Two proposed lower bounds for three attracting masses, 1, 3 and 9

In the 3D continuum (ħ = 1), three particles with masses 1, 3 and 9 have
H = p₁²/2 + p₂²/6 + p₃²/18 − 1/r₁₂ − 3/r₁₃ − 2/r₂₃.
E is the bottom of the spectrum at zero total momentum.
Test these claims.
(a) The local energy of exp(−3r₁₂/4 − 2.7r₁₃ − 9r₂₃/2) is −8.925 − 2.025·cos θ₁ − (9/8)·cos θ₂ − 1.35·cos θ₃, with θᵢ the angle at i. A triangle's cosines sum to at most 3/2, at 60°, so E ≥ −8.925 − (2.025 + 9/8 + 1.35)/2.
(b) With reduced masses 3/4, 0.9 and 9/4, no pair can lie below its own ground state, so E ≥ −3/8 − 4.05 − 9/2.

Final and intermediate bounds are rounded outwards (lower ones down, upper ones up) unless marked otherwise, with their coefficients rounded in the safe direction. The gap comes from the printed bounds.

1. A trial state. Any state's mean energy bounds E from above. Put r₁₂ = x + y, r₁₃ = x + z, r₂₃ = y + z, with volume r₁₂r₁₃r₂₃ dx dy dz. For the weight exp(−αx − βy − γz), let Π = αβγ. In units of 1/Π³, the overlap (the integral of 1) is 2(α + β + γ)(αβ + αγ + βγ) − 4Π, and the integral of 1/r₁₂ is 2α²β² + (α + β + γ)Π. By parts, ψ = e^(−F) has ⟨p²⟩ = ⟨∇²F⟩/2. Take ψ = exp(−r₁₂/2 − 3r₁₃/2 − 5r₂₃/2).
ψ² has (α, β, γ) = (4, 6, 8), Π = 192 and overlap 2·18·104 − 4·192 = 2976. 1/r₁₂ gives 2·24² + 3456 = 4608, 1/r₁₃ gives 2·32² + 3456 = 5504 and 1/r₂₃ gives 2·48² + 3456 = 8064.
Then p₁² gives (1/2)·4608 + (3/2)·5504 = 10560, p₂² gives (1/2)·4608 + (5/2)·8064 = 22464 and p₃² gives (3/2)·5504 + (5/2)·8064 = 28416. The kinetic energy is (1/2)·10560 + (1/6)·22464 + (1/18)·28416 = 31808/3 and the net attraction is 4608 + 3·5504 + 2·8064 = 37248.
Multiplying the exponents by λ gives ⟨H⟩ ≤ 3.5628λ² − 12.516λ. At λ ≈ 1.756, E ≤ −12.516²/(4·3.5628) ≤ −10.99.

2. A bound that holds. Each of these momenta is conjugate to its pair's separation, and is squared using p₁ + p₂ + p₃ = 0:
k₁₂ = 3p₁/4 − p₂/4, k₁₂² = 3p₁²/4 + p₂²/4 − 3p₃²/16
k₁₃ = 0.9p₁ − p₃/10, k₁₃² = 0.9p₁² − 0.09p₂² + p₃²/10
k₂₃ = 0.8p₂ − p₃/5, k₂₃² = −0.16p₁² + 0.8p₂² + p₃²/5
The kinetic energy is at least 0.167k₁₂² + 0.453k₁₃² + 0.207k₂₃², term by term:
p₁²: (3/4)·0.167 + 0.9·0.453 − 0.16·0.207 ≤ 1/2
p₂²: (1/4)·0.167 − 0.09·0.453 + 0.8·0.207 ≤ 1/6
p₃²: −(3/16)·0.167 + 0.1·0.453 + 0.2·0.207 ≤ 1/18
As ak² − g/r ≥ −g²/(4a), E ≥ −(1/0.167 + 9/0.453 + 4/0.207)/4 ≥ −11.30.

3. The claims.
(a) comes to about −11.17, which the bounds here don't decide. The argument fails. With unequal weights the equilateral triangle isn't the worst: the cosine terms reach (2.025·1.35/(9/8) + 2.025·(9/8)/1.35 + 1.35·(9/8)/2.025)/2 ≈ 2.434, not 2.25.
(b) comes to −8.93 (rounded down), and is false: the trial state lies at least 2.06 below it. At zero total momentum the pairs' kinetic energies add up to the total only with the weights (mᵢ + mⱼ)/13, which are 4/13, 10/13 and 12/13.

Result: −11.30 ≤ E ≤ −10.99. The gap is 2.8% of the trial state's total binding, 10.99.